Certified bond orders and charges of maleimide in the Hubbard model

The molecule is C₄H₃NO₂, with the SMILES O=C1C=CC(=O)N1. Its seven heavy atoms, numbered in that order, have one π orbital each, and the seven bonds are 1–2–3–4–5–6, 2–7 and 5–7. The Hamiltonian is H = −t Σ hᵢⱼ + Σ εᵢnᵢ + U Σ nᵢ↑nᵢ↓, where hᵢⱼ = Σσ (c†ᵢσ cⱼσ + h.c.) hops along a bond. Here t = 1 and U = 1, so energies are in units of t. The site energy εᵢ is −1 on oxygens 1 and 6, −2 on nitrogen 7, and 0 elsewhere.

Consider the lowest state of this finite lattice model with eight π electrons and total spin S = Sᶻ = 0, or the equal mixture if there are several. We bound its expectation values of 11 local operators X, such as h₃₄, n₇, n₂↑n₂↓ and S₃·S₄. A bond's order is ⟨hᵢⱼ⟩/2.

Bounds are rounded outwards (lower ones down, upper ones up). Ratios and percentages come from the printed numbers.

The Hückel levels are −3, −1.732, −1.414, −1, 0, 1.414 and 1.732, so eight free electrons close a shell below a gap of 1.000. Atom by atom, the frontier orbitals are (0.50, 0, −0.50, −0.50, 0, 0.50, 0) at −1 and (0.41, −0.41, −0.41, 0.41, 0.41, −0.41, 0) at 0. A Lanczos vector of spin 0 over 1225 determinants shows that the lowest singlet has ⟨H⟩ ≤ −11.8620, against −11.7573 for the best determinant found, a correlation energy of 0.1047. So that singlet's ⟨X⟩ lies between the least and greatest values over all moments that obey its ceiling on ⟨H⟩, make ⟨A†B⟩ a positive semidefinite matrix, and have ⟨A†Z⟩ = 0 for Z = Σnᵢ − 8 and the total Sᶻ and S⁺. They are also invariant under spin rotations and the symmetry (1↔6, 2↔5, 3↔4). A and B run over 1, cᵢσ, nᵢ, nᵢ↑nᵢ↓, cᵢ↑cᵢ↓ and the spins Sᵢ and the families below, together with adjoints, spin-rotated images and i ↔ j.

level | added | moments | ⟨H⟩ ≥ | room under the ceiling | room/correlation energy | seconds for all X
1 | nᵢ↓cᵢ↑ on the 7 atoms | 122 | −11.9156 | 0.0536 | 51% | 2.3
2 | Sᶻᵢcⱼ↑ + S⁻ᵢcⱼ↓ on the 7 bonds; Sᶻᵢcₖ↑ + S⁻ᵢcₖ↓ on the 9 pairs i, k two bonds apart | 452 | −11.8723 | 0.0103 | 9.8% | 14
3 | nᵢcⱼ↑ on the 7 bonds; c†c and cc on all 21 pairs (the D, Q and G conditions); c†ⱼ↓cᵢ↑cᵢ↓ on the 7 bonds | 1116 | −11.8637 | 0.0017 | 1.6% | 110
4 | stationarity conditions, ⟨[H, A†B]⟩ = 0, true of any eigenstate, for A and B of the form cᵢ↑ or nᵢ↓cᵢ↑ | 1116 | −11.8634 | 0.0014 | 1.3% | 99

Each end of each interval on ⟨X⟩ has its own verified certificate.

X | free electrons | level 1 | level 2 | level 3 | level 4 | symmetry-averaged trial state
h₁₂ | 1.458 | [1.31, 1.62] | [1.418, 1.550] | [1.4643, 1.5161] | [1.4876, 1.4943] | 1.4918
h₂₃ | 0.791 | [0.64, 1.05] | [0.733, 0.908] | [0.7813, 0.8503] | [0.8109, 0.8205] | 0.8146
h₂₇ | 0.773 | [0.64, 0.99] | [0.748, 0.897] | [0.7931, 0.8521] | [0.8208, 0.8246] | 0.8227
h₃₄ | 1.684 | [1.35, 1.77] | [1.549, 1.705] | [1.6058, 1.6667] | [1.6304, 1.6433] | 1.6385
h₃₄ − h₂₃ | 0.893 | [0.34, 1.11] | [0.65, 0.97] | [0.7586, 0.8826] | [0.8105, 0.8319] | 0.8239
n₂ | 0.673 | [0.68, 0.92] | [0.737, 0.840] | [0.7659, 0.8064] | [0.7842, 0.7878] | 0.7856
n₇ | 1.773 | [1.59, 1.84] | [1.672, 1.778] | [1.7066, 1.7481] | [1.7262, 1.7292] | 1.7279
n₂↑n₂↓ | 0.113 | [0.074, 0.187] | [0.106, 0.152] | [0.1196, 0.1377] | [0.1276, 0.1301] | 0.1289
n₇↑n₇↓ | 0.786 | [0.62, 0.85] | [0.691, 0.787] | [0.7227, 0.7605] | [0.7403, 0.7437] | 0.7422
S₂·S₇ | −0.056 | [−0.34, 0.34] | [−0.089, −0.049] | [−0.0750, −0.0617] | [−0.0705, −0.0657] | −0.0681
S₃·S₄ | −0.266 | [−0.55, 0.55] | [−0.367, −0.278] | [−0.3388, −0.3064] | [−0.3255, −0.3192] | −0.3225

Level 1 proves that bond 3–4 has a higher order than 2–3 and that atom 2 has a positive π charge. Level 2 proves that the interaction lowers ⟨S₃·S₄⟩. Level 3 proves that the interaction raises ⟨n₂↑n₂↓⟩. Subtracting level 4's intervals of h₃₄ and h₂₃ would give [0.8099, 0.8324], 1.05 times as wide as bounding the difference itself. Stationarity narrows the intervals by 64% for S₂·S₇ up to 94% for h₂₇.

A worse trial state raises the ceiling. At level 3 the interval for h₂₃ then grows like this:

ceiling raised by | room | interval | width/√room
0 | 0.0017 | [0.7813, 0.8503] | 1.7
0.002 | 0.0037 | [0.7640, 0.8674] | 1.7
0.005 | 0.0067 | [0.7456, 0.8856] | 1.7
0.02 | 0.0217 | [0.6885, 0.9414] | 1.7

From the first row to the third, the width goes as the room to the power 0.52, near the ½ expected if the least energy at fixed ⟨X⟩ is quadratic in ⟨X⟩.